Moment hierarchy for a compass–Γ-type model on a four-coordinated hexagonal net, Γ = 0.2

Spins 1/2 with Pauli matrices σ = (X, Y, Z) sit on an infinite four-coordinated hexagonal net. Its 3D cell has six sites (A1 to A6), and A2(0,1,1) is A2 shifted by (0,1,1) cells. Each cell's twelve bonds are equivalent, with K = 1: x-bonds A1–A2(0,1,1), A1–A4, A2–A3, A3–A5(−1,−1,1), A4–A6(−1,0,−1), A5–A6; y-bonds A1–A2, A1–A4(1,1,1), A2–A3(1,0,−1), A3–A5, A4–A6, A5–A6(0,1,−1).
H = Σ K σᵞᵢσᵞⱼ + Γ Σ (σᵅᵢσᵝⱼ + σᵝᵢσᵅⱼ) counts each bond once, with Γ = 0.2. Here γ is the bond's own axis, and α and β are the other two. Bound the ground-state energy per site, e.

Bounds and proved ranges are rounded outwards (lower ends down, upper ends up), and a tiny safety margin can shift even round values. Gaps and percentages come from the printed numbers.

Let k be the mean of ⟨σᵞσᵞ⟩ over the bonds and g that of ⟨σᵅσᵝ + σᵝσᵅ⟩ over the bonds. Then e = 2k + 0.4 g. A symmetry that permutes the bonds' axes permutes X, Y and Z with them, by a rotation that includes time reversal if the permutation is odd. Squares give a first bound. Products are symmetrized, so that anticommuting strings cancel, and a string outside H is bounded by ±1.
Call A1 site 0 and A4, A2(0,1,1), A2, A4(1,1,1) sites 1 to 4, with T₁ = X₀X₁+X₀X₂+Y₀Y₃+Y₀Y₄ and T₂ = X₀Z₃+X₀Z₄+Y₀Z₁+Y₀Z₂+Z₀Y₁+Z₀Y₂+Z₀X₃+Z₀X₄. For V = 3.18 + T₁ + 0.15 T₂,
  0 ≤ V² = 10.1124 + 6.36 T₁ + 0.954 T₂ + T₁² + 0.3 T₁T₂ + 0.0225 T₂².
On average T₁ = 4k, T₂ = 4g, T₁² ≤ 8, T₁T₂ ≤ 8 + 4g and T₂² ≤ 24 + 8k, so 25.62 k + 5.016 g ≥ −21.0524.
Multiplying by 0.07806 gives e ≥ −1.64336 + R, with the remainder R = 0.00011 k + 0.00846 g (rounded away from zero). Since k ≥ −1 and g ≥ −2, R ≥ −0.01703. So e ≥ −1.6604.

Any state bounds e from above. These repeat a unit along the given cell vectors, perhaps with commuting or disjoint gates on top, so that interval arithmetic can evaluate them on the infinite lattice.
optimized unit | repeated by | e ≤
six unentangled spins | (1,0,0) (0,1,0) (0,0,1) | −1.0744
six spins with 12 commuting gates exp(−iθSᶻSᶻ), one a bond, in local axes | (1,0,0) (0,1,0) (0,0,1) | −1.1490
one 16-site and one 8-site cluster | (1,2,0) (1,0,0) (0,0,2) | −1.1124
one 15-site and one 9-site cluster joined by three 4-site and four 3-site gates | (1,1,−2) (1,0,1) (0,1,1) | −1.1421

The matrix ⟨P†Q⟩ over any list of operators is positive semidefinite in every state. A ground state averaged over symmetries keeps its energy, so entries can be equated under translations and 24 point operations, and many vanish or coincide by spin symmetries and time reversal. Optimizing over the remaining entries, or moments, is a semidefinite program, whose dual certificate is verified in interval arithmetic. The list is centred on A1, with 1 included, and reach is the sum of an operator's sites' distances from the centre, in bonds. For example, with A1, A4, A2, A2(0,1,1) as sites 0 to 3, the matrix's real part includes
P \ Q | X₀ | X₁ | X₃ | iZ₀Z₁ | iZ₀Z₃
X₀ | 1 | k | k | (1/2)g | (1/2)g
X₁ | k | 1 | ⟨X₁X₃⟩ | (1/2)g | 0
X₃ | k | ⟨X₁X₃⟩ | 1 | 0 | (1/2)g
iZ₀Z₁ | (1/2)g | (1/2)g | 0 | 1 | ⟨Z₁Z₃⟩
iZ₀Z₃ | (1/2)g | 0 | (1/2)g | ⟨Z₁Z₃⟩ | 1

rung | operators added (how many) | moments | e ≥ | relative gap to −1.1490 | uncertified k, g | seconds
1 | X, Y, Z to reach 1 (15); H's own bond strings to reach 1 (12) | 9 | −1.4432 | 26% | −0.69, −0.14 | <0.1
2 | X, Y, Z to reach 2 (51); H's own bond strings to reach 3 (48) | 243 | −1.4432 | 26% | −0.69, −0.14 | <0.1
3 | other Pauli strings on bonds to reach 1 (24) | 243 | −1.3220 | 15% | −0.62, −0.19 | <0.1
4 | products of spins two steps apart to reach 2 (162) | 843 | −1.2947 | 13% | −0.62, −0.15 | 0.3
5 | three-spin products to reach 2 (162) | 843 | −1.2830 | 12% | −0.61, −0.14 | 0.4
6 | X, Y, Z to reach 3 (153); other Pauli strings on bonds to reach 3 (96); three-spin products to reach 3 (486) | 3697 | −1.2354 | 7.5% | −0.59, −0.15 | 12
Three-spin products live on connected triples.

Starting from rung 5's −1.2830, each group of operators is either dropped or extended by one shell, and the extensions' gains were used to choose rung 6:
operators | e ≥ if dropped | next reach (how many) | moments | e ≥ if extended
X, Y, Z | −1.2830 | 3 (153) | 1896 | −1.2561
H's own bond strings | −1.2881 | 5 (156) | 2919 | −1.2638
other Pauli strings on bonds | −1.2830 | 3 (96) | 1442 | −1.2599
products of spins two steps apart | −1.2959 | not run | – | –
three-spin products | −1.2947 | 3 (486) | 1442 | −1.2490
Dropping products of spins two steps apart costs most, 0.0129 or 9.6% of that rung's gap. Of the extensions that were run, that of three-spin products gains most, 0.034 or 25% of that rung's gap. Adding other Pauli strings on bonds gained 0.1212 at first, but none of that is lost by dropping them now.

Rung 6 raises the −1.6604 worked out above to −1.2354, with a separate certificate that isn't printed. So −1.2354 ≤ e ≤ −1.1490, which is 0.0746 to 0.1610 below the unentangled state's −1.0744. Diagonalizing 12 sites with periods (1,0,0) (0,1,0) (0,0,2) gives an uncertified −1.1867. Minimizing and maximizing a mean under rung 5 and e ≤ −1.1490 bounds it too.
symmetry-averaged mean | rung 6, uncertified | best trial state | proved range
k | −0.588 | −0.540 | −0.631 to −0.478
g | −0.149 | −0.172 | −0.482 to 0.167

At other values of Γ, rung 5 and a state with commuting gates, its repeating unit and angles chosen afresh for each row, give these bounds, beside the rung's uncertified means:
Γ | e ≥ | e ≤ | relative gap | k | g
−0.4 | −1.3751 | −1.2911 | 6.5% | −0.56 | 0.32
−0.2 | −1.2830 | −1.1490 | 12% | −0.61 | 0.14
0 | −1.2613 | −1.1211 | 13% | −0.63 | 0.00
0.4 | −1.3751 | −1.2911 | 6.5% | −0.56 | −0.32
0.6 | −1.5343 | −1.4996 | 2.3% | −0.48 | −0.47
1 | −2.0001 | −1.9999 | 0.010% | −0.33 | −0.67